Three-spin clusters in a Heisenberg magnet on a graph of seven sites and eleven bonds

Site i has spin sᵢ and spin vector Sᵢ (ħ = 1). Enclose the lowest eigenvalue E₀ of
  (a) H = 3S₁·S₂ + 2S₁·S₃ + 6S₂·S₃ + 3S₂·S₄ + 3S₂·S₅ + 6S₃·S₅ + 2S₃·S₆ + 2S₄·S₅ + 3S₄·S₇ + 3S₅·S₆ + 3S₅·S₇, with all spins 1/2
  (b) H = S₁·S₂ + 2S₁·S₃ + 3S₂·S₃ + 3S₂·S₄ + 3S₂·S₅ + 3S₃·S₅ + 2S₃·S₆ + 2S₄·S₅ + 2S₄·S₇ + S₅·S₆ + 3S₅·S₇, with all spins 1/2

Bounds are rounded outwards (lower ones down, upper ones up). Percentages come from the rounded numbers as printed.

(a) Giving each term its own lowest eigenvalue, E₀ ≥ −27. On the doublets of three spins ½, the swaps 2Sᵢ·Sⱼ + ½ act as reflections in mirrors 60° apart. So a cluster with couplings u, v, w has the levels −(u + v + w)/4 ± R/2, with R² = u² + v² + w² − uv − uw − vw, and a quartet at (u + v + w)/4. Split H into these parts:
  2S₁·S₂ + 2S₁·S₃ + 2S₂·S₃ has R² = 4 + 4 + 4 − 4 − 4 − 4 = 0, minimum −3/2
  S₁·S₂ + S₂·S₄ has R² = 1 + 1 − 1 = 1, minimum −1
  S₂·S₃ + S₂·S₄ has R² = 1, minimum −1
  3S₂·S₃ + 3S₂·S₅ + 3S₃·S₅ has R² = 9 + 9 + 9 − 9 − 9 − 9 = 0, minimum −9/4
  S₂·S₄ + S₄·S₇ has R² = 1, minimum −1
  (5/2)S₃·S₅ + 2S₃·S₆ + (5/2)S₅·S₆ has R² = 25/4 + 4 + 25/4 − 5 − 25/4 − 5 = 1/4, minimum −2
  (1/2)S₃·S₅ + (1/2)S₅·S₇ has R² = 1/4 + 1/4 − 1/4 = 1/4, minimum −1/2
  2S₄·S₅ + 2S₄·S₇ + 2S₅·S₇ has R² = 0, minimum −3/2
  (1/2)S₅·S₆ + (1/2)S₅·S₇ has R² = 1/4, minimum −1/2
The shared terms add up: 2 + 1 = 3 for S₁·S₂; 2 + 1 + 3 = 6 for S₂·S₃; 1 + 1 + 1 = 3 for S₂·S₄; 3 + 5/2 + 1/2 = 6 for S₃·S₅; 1 + 2 = 3 for S₄·S₇; 5/2 + 1/2 = 3 for S₅·S₆; 1/2 + 2 + 1/2 = 3 for S₅·S₇. So E₀ ≥ −45/4 = −11.25.

For an upper bound, take 3a − b + 2c, where a = (1,2)(3,5)(4,7), b = (1,7)(2,4)(3,5), c = (2,3)(4,7)(5,6) are products of singlets (↑↓ − ↓↑)/√2, with the free spin up. Between two of them, Sᵢ·Sⱼ is −3/4 or 3/4 times the overlap if their bonds link i to j in an odd or even number of steps, and otherwise 0. So
  ⟨a|H|a⟩ = (3/4)(−3 − 6 − 3) = −9
  ⟨a|b⟩ = −1/2, ⟨a|H|b⟩ = (−3/8)(−3 − 3 − 6 − 3) = 45/8
  ⟨a|c⟩ = 1/4, ⟨a|H|c⟩ = (3/16)(−3 + 2 − 6 + 3 − 6 + 2 − 3 − 3) = −21/8
  ⟨b|H|b⟩ = (3/4)(−3 − 6) = −27/4
  ⟨b|c⟩ = −1/8, ⟨b|H|c⟩ = (−3/32)(−3 + 2 − 6 − 3 + 3 − 6 + 2 − 2 − 3 − 3 + 3) = 3/2
  ⟨c|H|c⟩ = (3/4)(−6 − 3 − 3) = −9
and ⟨H⟩ = [9·(−9) − 6·(45/8) + 12·(−21/8) − 27/4 − 4·(3/2) + 4·(−9)]/[9 − 6·(−1/2) + 12·(1/4) + 1 − 4·(−1/8) + 4] = −390/41 ≤ −9.5121.

Hence −11.25 ≤ E₀ ≤ −9.5121, a gap of 18% of the trial energy's depth below the spectrum's mean (at 0). Numerically (uncertified) E₀ ≈ −9.6465, so the lower bound has 92% of the slack.

(b) Term by term, E₀ ≥ −75/4. Split H into these parts:
  S₁·S₂ + S₁·S₃ + S₂·S₃ has R² = 1 + 1 + 1 − 1 − 1 − 1 = 0, minimum −3/4
  S₁·S₃ + S₃·S₆ has R² = 1, minimum −1
  (1/3)S₂·S₃ + (2/3)S₂·S₄ has R² = 1/9 + 4/9 − 2/9 = 1/3, minimum −1/4 − √3/6
  (5/3)S₂·S₃ + (5/3)S₂·S₅ + (5/3)S₃·S₅ has R² = 25/9 + 25/9 + 25/9 − 25/9 − 25/9 − 25/9 = 0, minimum −5/4
  (7/3)S₂·S₄ + (4/3)S₂·S₅ + (1/3)S₄·S₅ has R² = 49/9 + 16/9 + 1/9 − 28/9 − 7/9 − 4/9 = 3, minimum −1 − √3/2
  S₃·S₅ + S₃·S₆ + S₅·S₆ has R² = 0, minimum −3/4
  (1/3)S₃·S₅ + (2/3)S₅·S₇ has R² = 1/3, minimum −1/4 − √3/6
  (5/3)S₄·S₅ + 2S₄·S₇ + (7/3)S₅·S₇ has R² = 25/9 + 4 + 49/9 − 10/3 − 35/9 − 14/3 = 1/3, minimum −3/2 − √3/6
Here 1 + 1 = 2 for S₁·S₃, S₃·S₆; 1 + 1/3 + 5/3 = 3 for S₂·S₃; 2/3 + 7/3 = 3 for S₂·S₄, S₅·S₇; 5/3 + 4/3 = 3 for S₂·S₅; 5/3 + 1 + 1/3 = 3 for S₃·S₅; 1/3 + 5/3 = 2 for S₄·S₅. So E₀ ≥ −27/4 − √3 ≥ −8.4821.

For an upper bound, take 5a + 2b − 3c − 2d, where a = (1,3)(2,4)(5,7), b = (1,2)(3,7)(4,5), c = (2,4)(3,6)(5,7), d = (2,5)(3,6)(4,7). So
  ⟨a|H|a⟩ = (3/4)(−2 − 3 − 3) = −6
  ⟨a|b⟩ = −1/4, ⟨a|H|b⟩ = (−3/16)(−1 − 2 + 3 − 3 + 3 + 3 − 2 + 2 − 3) = 0
  ⟨a|c⟩ = −1/2, ⟨a|H|c⟩ = (−3/8)(−2 − 3 − 2 − 3) = 15/4
  ⟨a|d⟩ = −1/4, ⟨a|H|d⟩ = (−3/16)(−2 − 3 − 3 − 2 + 2 − 2 − 3) = 39/16
  ⟨b|H|b⟩ = (3/4)(−1 − 2) = −9/4
  ⟨b|c⟩ = 1/8, ⟨b|H|c⟩ = (3/32)(−1 − 2 + 3 − 3 + 3 + 3 − 2 − 2 + 2 − 1 − 3) = −9/32
  ⟨b|d⟩ = −1/8, ⟨b|H|d⟩ = (−3/32)(−1 − 2 + 3 + 3 − 3 − 3 − 2 − 2 − 2 + 1 + 3) = 15/32
  ⟨c|H|c⟩ = (3/4)(−3 − 2 − 3) = −6
  ⟨c|d⟩ = 1/2, ⟨c|H|d⟩ = (3/8)(−3 − 3 − 2 + 2 − 2 − 3) = −33/8
  ⟨d|H|d⟩ = (3/4)(−3 − 2 − 2) = −21/4
and ⟨H⟩ = [25·(−6) − 30·(15/4) − 20·(39/16) + 4·(−9/4) − 12·(−9/32) − 8·(15/32) + 9·(−6) + 12·(−33/8) + 4·(−21/4)]/[25 + 20·(−1/4) − 30·(−1/2) − 20·(−1/4) + 4 − 12·(1/8) − 8·(−1/8) + 9 + 12·(1/2) + 4] = −7.122.

Hence −8.4821 ≤ E₀ ≤ −7.122, a gap of 19% of the trial energy's depth below the spectrum's mean (at 0). Numerically E₀ ≈ −7.3106, so the lower bound has 86% of the slack.